A band-filling lower bound for the Kondo lattice model on the two-leg ladder at n = 2/3

Spin-½ electrons move on an infinite one-dimensional lattice with sites A and B in each cell. Each site i also has a localized spin ½, labelled i′. Each cell's bonds, with the far end's cell offset in brackets, are of two types:
  α (legs): A–A(1), B–B(1), with t = 1
  β (rungs): A–B, with t = 2
Each site has three bonds.

  H = −Σ_bonds t T_ij + Σ_sites J_K S_i·S_i′,

with T_ij = Σ_σ (c†_iσ c_jσ + h.c.), n_i = n_i↑ + n_i↓ and S_i the spin at i. Here J_K = 6. There are n = 2/3 electrons per site, or 4/3 per cell, and e is the ground-state energy per site. How well does Pauli's principle for composite fermions bound e?

Bounds are rounded outwards (lower ones down, upper ones up). Gaps and percentages come from the printed numbers.

All sites are equivalent, so a ground state averaged over lattice symmetries and spin rotations has ⟨n_iσ⟩ = 1/3. Let F_i = (S_i′·σ)c_i, with σ the Pauli matrices, and y = S_i·S_i′. Summed over spin, c†F = 2y and F†F = (3/4)n_i − 2y. The mean anticommutators are 1 for c and 3/4 − 2⟨y⟩ for F, with no cross term, and ⟨y⟩ ≥ −1/2 makes the latter at most 7/4. For any μ and λ, H − (μ − 3λ/4)N is a quadratic form in (c, F), and each level ε of the hopping matrix gives it the block [[ε − μ, 1.5 + λ/2], [1.5 + λ/2, λ]]. Since 0 ≤ A†A ≤ {A, A†} for any sum A of these operators, the matching block of occupations lies between 0 and diag(1, 7/4). Its least energy f is the sum of the negative eigenvalues of that diagonal matrix times the form's block. They solve E² − τE + D = 0, with τ the product's trace and D its determinant. With both spins,
  e ≥ (2/3)μ − 0.5λ + 2 avg f(ε),
where avg is the mean over the levels.

At wave number k the levels solve ε² + (4 cos k)ε − 2 + 2 cos 2k = 0. Let w sum the products of t over the walks of j steps from A to each site. By j:
    1: 2 on B; 1 on A(−1), A(1). Σw² = 6.
    2: 6 on A; 4 on B(−1), B(1); 1 on A(−2), A(2). Σw² = 70.
    3: 20 on B; 15 on A(−1), A(1); 6 on B(−2), B(2); 1 on A(−3), A(3). Σw² = 924.
    4: 70 on A; 56 on B(−1), B(1); 28 on A(−2), A(2); 8 on B(−3), B(3); 1 on A(−4), A(4). Σw² = 12870.
    5: 252 on B; 210 on A(−1), A(1); 120 on B(−2), B(2); 45 on A(−3), A(3); 10 on B(−4), B(4); 1 on A(−5), A(5). Σw² = 184756.
    6: 924 on A; 792 on B(−1), B(1); 495 on A(−2), A(2); 220 on B(−3), B(3); 66 on A(−4), A(4); 12 on B(−5), B(5); 1 on A(−6), A(6). Σw² = 2704156.
The moment M_j = avg ε^j is (−1)^j w at the start, and M_2j = Σw². So M_2 = 6, M_4 = 70, M_6 = 924 and M_8 = 12870, and odd ones vanish.

A site's |t| add up to 4, so x = ε/4 lies in [−1, 1], and any polynomial p(x) ≤ f there gives a bound. It suffices that p ≤ 0, p ≤ τ and p² − τp + D ≥ 0, which exact root isolation confirms. The mean of x^j is M_j/4^j, shown rounded where it is long.
  μ = −2.9, λ = 0.7: τ = ε + 4.125, D = 1.225ε − 2.436875, p = −0.818x² + 1.315x − 0.529, and −137/60 + 2(−0.529 − 0.818 × 0.375) gives e ≥ −3.9549.
  μ = −2.8, λ = 0.7: τ = ε + 4.025, D = 1.225ε − 2.559375, p = 0.012x⁴ − 0.024x³ − 0.827x² + 1.37x − 0.56, and −133/60 + 2(−0.56 − 0.827 × 0.375 + 0.012 × 35/128) gives e ≥ −3.9504.
  μ = −2.9, λ = 0.7: τ = ε + 4.125, D = 1.225ε − 2.436875, p = 0.191x⁶ + 0.108x⁵ − 0.245x⁴ − 0.151x³ − 0.745x² + 1.367x − 0.526, and −137/60 + 2(−0.526 − 0.745 × 0.375 − 0.245 × 35/128 + 0.191 × 0.22559) gives e ≥ −3.9419.
For the last, with each entry rounded from its exact value:
ε | τ | D | roots | f | p
−4 | 0.125 | −7.337 | −2.647, 2.772 | −2.647 | −2.649
−3 | 1.125 | −6.112 | −1.973, 3.098 | −1.973 | −1.976
−2 | 2.125 | −4.887 | −1.390, 3.515 | −1.390 | −1.393
−1 | 3.125 | −3.662 | −0.908, 4.033 | −0.908 | −0.913
0 | 4.125 | −2.437 | −0.524, 4.649 | −0.524 | −0.526
1 | 5.125 | −1.212 | −0.226, 5.351 | −0.226 | −0.234
2 | 6.125 | 0.013 | 0.002, 6.123 | 0 | −0.057
3 | 7.125 | 1.238 | 0.178, 6.947 | 0 | −0.001
4 | 8.125 | 2.463 | 0.315, 7.810 | 0 | −0.001

Upper bounds come from trial states. Uncorrelated sites, filled at random so as to minimize just the on-site terms, have energy −3. A Fermi sea among frozen local spins in a tripled cell (hardly any net spin, densities that differ by up to 0.27 on equivalent sites) gives e ≤ −2.2444. Matrix-product states of bond dimension 16, 40 and 100 give e ≤ −3.7221, −3.7376 and −3.7411. A gap is the distance from a lower bound to −3.7411, relative to the energy −3 + 3.7411 = 0.7411 gained over the uncorrelated sites.

Higher degrees use longer walks:
highest degree allowed | μ | λ | lower bound | gap | seconds
2 | −2.9 | 0.7 | −3.9549 | 29% | 0.2
4 | −2.8 | 0.7 | −3.9504 | 28% | 0.2
6 | −2.9 | 0.7 | −3.9419 | 27% | 0.2
8 | −2.96 | 0.72 | −3.9372 | 26% | 0.3
12 | −2.93 | 0.71 | −3.9324 | 26% | 0.4
16 | −2.92 | 0.71 | −3.9311 | 26% | 0.5
24 | −2.93 | 0.72 | −3.9299 | 25% | 0.9

Bounding the two parts of H separately gives −1.8917 for the free band (at degree 24) and −3 for the on-site term, or −4.8917 together, a gap of 155%. The table's last row closes 84% of that. With λ = 0, which leaves out the identity for F†F, degree 24 gives −4.3011 in place of −3.9299.

Anderson's bound instead spreads one cell of H − μN over equivalent terms of an operator h on the sites A0 B0 A1 B1, numbered from 1, and takes its lowest level over all particle numbers. Sites are named by position, so B1 is site B of cell 1. The best weights, at μ = −3.995, round to
  h = −2(T_13 + T_24)/2 − 2(T_12 + T_34)/2 + 12(S_1·S_1′ + S_2·S_2′ + S_3·S_3′ + S_4·S_4′)/4 + 7.99(n_1 + n_2 + n_3 + n_4)/4.
With 0, 1, 2, … electrons the lowest levels are about 0.00, −1.68, −2.444, −2.445, −1.92, 1.55, 5.55, 10.30, 15.98. The proved minimum gives e ≥ [−2.4447 − 3.995 × 4/3]/2 ≥ −3.8857.
Below, J_K varies, and new upper bounds are from mean-field states or uncorrelated sites.
J_K | separate parts | degree 24 | cluster | upper bound
1.5 | −2.6417 | −2.1320 | −2.2122 | −1.9122
3 | −3.3917 | −2.6376 | −2.6376 | −1.9850
6 | −4.8917 | −3.9299 | −3.8857 | −3.7411
12 | −7.8917 | −6.8083 | −6.7392 | −6.0000
24 | −13.8917 | −12.7498 | −12.6578 | −12.0000
The cluster beats the degree-24 bound at J_K = 6, 12 and 24.

Result: −3.8857 ≤ e ≤ −3.7411, a gap of 20%. The lower bound comes from the cluster, as worked above.